Lowest level of a decomino with free, attractive and hard walls

A B C ·
D E F ·
G H I J

In the union of these 10 unit squares, a particle has the energy ∫|∇ψ|² + ∮αψ², so that ∂ψ/∂n + αψ = 0 on the boundary. Here α = ∞ (hard, ψ = 0) along the top of J; α = −1 along the left of ADG and the bottom of GHIJ; and α = 0 (free, or Neumann) on every other wall. Bound the lowest eigenvalue λ, in the continuum, and decide its sign. How does λ respond to a change of one wall?

Bounds are rounded outwards (lower ones down, upper ones up). Gaps come from the printed numbers.

Along a straight run of squares, the energy per unit probability is at least the lowest level of an interval with the same length and end coefficients.

direction | runs | length | α at the ends | level ≥
along x | ABC, DEF | 3 | −1, 0 | −1.0097
along x | GHIJ | 4 | −1, 0 | −1.0014
along y | ADG, BEH, CFI | 3 | −1, 0 | −1.0097
along y | J | 1 | −1, ∞ | 0

No square's two runs are cheaper than A's, so slicing gives λ ≥ −2.0194.

From above, try a piecewise bilinear ψ with these corner values:

 2  1  0  0  ·
 3  1  0  0  ·
 7  3  1  0  0
20  7  3  1  0

Summed over A to J, ∫|∇ψ|² = (16 + 6 + 0 + 112 + 28 + 4 + 948 + 112 + 28 + 4)/6 = 629/3 and ∫ψ² = (118 + 12 + 0 + 496 + 70 + 4 + 3534 + 496 + 70 + 4)/36 = 1201/9. The integral of ψ² is 1369/3 where α = −1. So λ ≤ −2220/1201 ≤ −1.848.

Hersch's method gives each shared edge its own number p, and adds p∫ψ² over that edge to the energy on one side and −p∫ψ² on the other, which changes nothing in total. Each square then separates into intervals with these Robin coefficients at their ends (α at walls), and λ is at least the lowest square's level. The table gives each interval's two coefficients and its ground state, with rounded constants and coordinates measured within the square, and adds up the exact levels, each rounded down.

square | x ends: ground state | y ends: ground state | level ≥
A | (−1, 0.988): cosh(1.00(1−x) + 2.5) | (−0.765, 0): cosh(1.00(1−y)) | −1.0038 − 1.0058 = −2.0096
B | (−0.988, 0.824): cosh(1.02(1−x) + 1.1) | (−0.749, 0): cosh(0.989(1−y)) | −1.0310 − 0.9788 = −2.0098
C | (−0.824, 0): cosh(1.05(1−x)) | (−0.702, 0): cosh(0.949(1−y)) | −1.1080 − 0.9013 = −2.0093
D | (−1, 0.997): cosh(1.00(1−x) + 3.2) | (−0.968, 0.765): cosh(1.00(1−y) + 1.0) | −1.0010 − 1.0076 = −2.0086
E | (−0.997, 0.961): cosh(1.00(1−x) + 1.9) | (−0.964, 0.749): cosh(1.00(1−y) + 0.97) | −1.0055 − 1.0047 = −2.0102
F | (−0.961, 0): cosh(1.17(1−x)) | (−0.783, 0.702): cosh(0.805(1−y) + 1.3) | −1.3623 − 0.6475 = −2.0098
G | (−1, 1): exp(−x) | (−1, 0.968): cosh(1.01(1−y) + 2.0) | −1.0000 − 1.0102 = −2.0102
H | (−1, 1.005): sinh(0.999(1−x) + 2.9) | (−1, 0.964): cosh(1.01(1−y) + 1.9) | −0.9985 − 1.0114 = −2.0099
I | (−1.005, 1.26): sinh(0.968(1−x) + 1.0) | (−1, 0.783): cosh(1.04(1−y) + 0.99) | −0.9363 − 1.0726 = −2.0089
J | (−1.26, 0): cosh(1.42(1−x)) | (−1, ∞): (1−y) | −2.0087

Hence λ ≥ −2.0102, set by E and G. Subdividing tightens this. Each row below uses the optimal p on its grid for the lower bound, and Rayleigh–Ritz with piecewise biquadratic functions for the upper one. The best trial state's kinetic energy is 1.96. Graded parts grow as 1:3:5:… from both ends.

parts per side | numbers p | functions | lower | upper | gap/kinetic energy | time
1 | 13 | 52 | −2.0099 | −2.0050 | 0.25% | 7 ms
2 equal | 66 | 184 | −2.0095 | −2.0077 | 0.092% | 20 ms
4 graded | 292 | 688 | −2.00898 | −2.00821 | 0.039% | 30 ms
8 graded | 1224 | 2656 | −2.00870 | −2.00838 | 0.016% | 0.1 s
16 graded | 5008 | 10432 | −2.00857 | −2.00843 | 0.0071% | 0.5 s

The attraction pulls λ below zero, which the bilinear trial state is the first to prove.

With a single wall changed, the same two methods give these enclosures of λ, for each of the six walls.

wall | α | lower | upper
top of J | ∞ → 0 | −2.014 | −2.013
bottom of GHIJ | −1 → 0 | −1.004 | −1.002
left of ADG | −1 → 0 | −0.8697 | −0.8662
right of J | 0 → ∞ | −2.008 | −2.007
right of CF | 0 → ∞ | −2.007 | −2.006
top of ABC | 0 → ∞ | −1.989 | −1.988